A strict-correlation bound on the ground state of five electrons hopping on 9 sites of a body-centred cubic lattice

A finite lattice model has five spin-½ electrons, at most two per site. With coordinates in units of 1/√3, the sites are A (0,1,0), B (1,0,1), C (3,0,1), D (1,2,1), E (1,4,1), F (2,1,2), G (0,3,2), H (1,2,3), J (1,4,3). The softened Coulomb pair energy 120/√(r² + 2) is rounded to w = 69, 66, 56, 50, 49, 44, 42, 41, 38 at squared distances r² = 1, 4/3, 8/3, 11/3, 4, 16/3, 19/3, 20/3, 8. A pair on one site has w = 85. A trap 7r² around D gives the rounded site energies v = A 7, B 9, C 19, D 0, E 9, F 7, G 7, H 9, J 19. With n_i counting the particles on site i, the Hamiltonian is Ĥ = T + Σ v_i n_i + W, where W is the total repulsion and T hops with amplitude −t = −10 along the bonds AB, AD, BF, CF, DF, DG, EG, FH, GH, GJ. E₀ is its lowest eigenvalue.

Bounds are rounded outwards (lower ones down, upper ones up). Gaps come from the printed numbers.

The pair energies are
   A  B  C  D  E  F  G  H  J
A 85 69 50 69 50 56 56 50 42
B    85 66 66 44 69 50 56 41
C       85 56 41 69 42 49 38
D          85 66 69 69 66 56
E             85 50 69 56 66
F                85 56 69 50
G                   85 69 69
H                      85 66
J                         85

Upper bounds. Without hopping, the best configuration (list of occupied sites) is ABCEJ, with repulsion 69 + 50 + 50 + 42 + 66 + 44 + 41 + 41 + 38 + 66 = 507 and site energy 63, so E₀ ≤ 570. A trial vector from diagonalizing 3024 states of least |S_z| gives E₀ ≤ 521.12, with ⟨n⟩ = A 0.93, B 0.43, C 0.94, D 0.17, E 0.62, F 0.46, G 0.59, H 0.16, J 0.70. Gaps are relative to the 48.88 that hopping gains.

Lower bounds. For any potential u, Ĥ = (T + Σ (v_i + u_i) n_i) + (W − Σ u_i n_i). The first part describes free fermions, and is at least the sum of its lowest filled levels, which are rounded down here. The second is classical, and is at least its minimum over the 882 configurations.
1. Take u = 0. The filled levels sum to −2·20.32 − 2·6.21 − 0.48 = −53.54. The classical minimum is 501, at ACCEJ. So E₀ ≥ 447.46 (gap 151%).
2. Take u = −v, which leaves bare hopping. The filled levels sum to −2·26.33 − 2·15.25 − 8.64 = −91.80. The classical minimum is 507 + 63 = 570, at ABCEJ. So E₀ ≥ 478.20 (gap 88%).
3. Take the mean field of the trial occupations, Σ_{j≠i} w_ij ⟨n_j⟩ + 42.5⟨n_i⟩, rounded and shifted: u = (14, 41, 0, 75, 19, 47, 37, 47, 6). The filled levels sum to 2·14.02 + 2·17.02 + 17.80 = 79.88. The classical minimum is 637 − 257 = 380, at BDDEH (tied with BDDHJ). So E₀ ≥ 459.88 (gap 125%).
4. Maximize over u, which is Kohn–Sham theory with the strictly correlated functional, and round: u = (18, 26, 1, 48, 11, 31, 27, 24, 0). The filled levels sum to 2·6.71 + 2·12.24 + 17.85 = 55.75. The classical minimum is 531 − 80 = 451, at ABCEH (tied with 10 others). So E₀ ≥ 506.75 (gap 29%).

Before u is rounded, mixtures of the free ground states and of the classical minima share one density, A 0.80, B 0.38, C 1.00, D 0.20, E 0.55, F 0.52, G 0.65, H 0.21, J 0.68 (uncertified; rounding makes them total 4.99). The determinant of the filled levels is itself a trial state, with energy at most 528.0. The gap of 14.37 has two sources: the trial vector lies 4.33 above step 4's sum of levels and 10.04 above its classical minimum. Eight of the vector's likeliest configurations are
configuration | repulsion W | Σu | W − Σu above its minimum | probability
ACEFJ | 512 | 61 | 0 | 0.079
ABCEJ | 507 | 56 | 0 | 0.067
ACFGJ | 528 | 77 | 0 | 0.056
ABCGJ | 523 | 72 | 0 | 0.052
ACEFG | 539 | 88 | 0 | 0.048
ABCEG | 537 | 83 | 3 | 0.036
AACEJ | 514 | 48 | 15 | 0.028
AACGJ | 530 | 64 | 15 | 0.023

Changing the hopping, with u optimized anew and each gap relative to that hopping's gain:
t | E₀ ≥, with u = 0 | E₀ ≥, best u | E₀ ≤ | gap
1 | 518.8 | 566.94 | 569.01 | 209%
5 | 490.5 | 543.98 | 553.70 | 60%
10 | 447.4 | 506.75 | 521.12 | 29%
15 | 402.7 | 465.22 | 482.06 | 19%
50 | 83.6 | 155.36 | 174.23 | 4.8%
100 | −374.8 | −300.32 | −280.92 | 2.3%